The first electron miniband of an InAs/InP superlattice with two layers in 4.7 nm

At zero in-plane momentum, an electron's envelope u(z) has H = −(d/dz) p (d/dz) + V, with p = (38.1/m) meV nm² for a relative mass m. These model layers repeat without end:

layer | material | d (nm) | V (meV) | m
1 | InP | 1.2 | 600 | 0.08
2 | InAs | 3.5 | 0 | 0.023

Enclose miniband 1 for all Bloch vectors, in meV.

All bounds are rounded outwards (lower ones down, upper ones up). Widths, gaps and percentages come from the printed bounds.

A free (Neumann) cut lets u jump, so it can only lower the levels. A hard (Dirichlet) one forces u = 0, and can only raise them. Neither leaves any dependence on the Bloch vector. Cutting all two interfaces leaves boxes with levels V + p(jπ/d)², from j = 0 if free and j = 1 if hard. Here p ≈ 476.25, 1656.5 and pπ²/d² ≈ 3264.2, 1334.6. Rounded outwards, the free levels start 0, 600 and the hard ones 1335, 3865.

Each level is certified by a count. A layer's solution with end values u and w gives ⟨H − E⟩ = a(u² + w²) − 2buw, where q = √(|E − V|/p), a = pq cot qd and b = pq/sin qd (hyperbolic if E < V). Adding these forms gives an exact Schur complement, a cyclic matrix in which neighbouring interfaces couple by −b (the last by +b if u is antiperiodic). So the levels below E number Σ ⌊qd/π⌋, over layers with E > V, plus that matrix's negative pivots (Wittrick–Williams).

By Floquet theory the bottom of miniband 1 is the first periodic level. At E = 131.9, with p and q unrounded in the later columns:

layer | E − V | q | qd | a | b
1 | −468.1 | 0.9914 | 1.190 | 568.534 | 316.699
2 | 131.9 | 0.2822 | 0.988 | 308.372 | 559.990

From the interface before layer 1, the diagonal is 876.906, 876.906 and the corner entry −876.689. These rounded entries have pivots 877, 0.43, of the same signs as the exact ones, so the count is 0 + 0 = 0 and the bottom is above 131.9.

The top of miniband 1 is the first antiperiodic level. At E = 366.4:

layer | E − V | q | qd | a | b
1 | −233.6 | 0.7004 | 0.840 | 486.192 | 353.738
2 | 366.4 | 0.4703 | 1.646 | −58.751 | 781.282

From the interface before layer 1, the diagonal is 427.441, 427.441 and the corner entry 427.544. These rounded entries have pivots 427, −0.21, of the same signs as the exact ones, so the count is 0 + 1 = 1 and the top is below 366.4.

Bisecting on the same count gives the levels for each choice of cut:

cut at | bottom ≥ | top ≤ | excess over the last row's width | time
every interface | 0 | 1335 | 470% | –
middle of layer 1 only | 131.98 | 366.37 | none to these digits | 39 ms on average
middle of layer 2 only | 131 | 1006 | 273% | –
no cut | 131.98 | 366.37 | – | 25 ms

With no cut, the bottom is also at most 131.99 and the top at least 366.36, so the width lies in [234.37, 234.39]. Miniband 2 starts in [1005.43, 1005.44], so the gap above lies in [639.06, 639.08].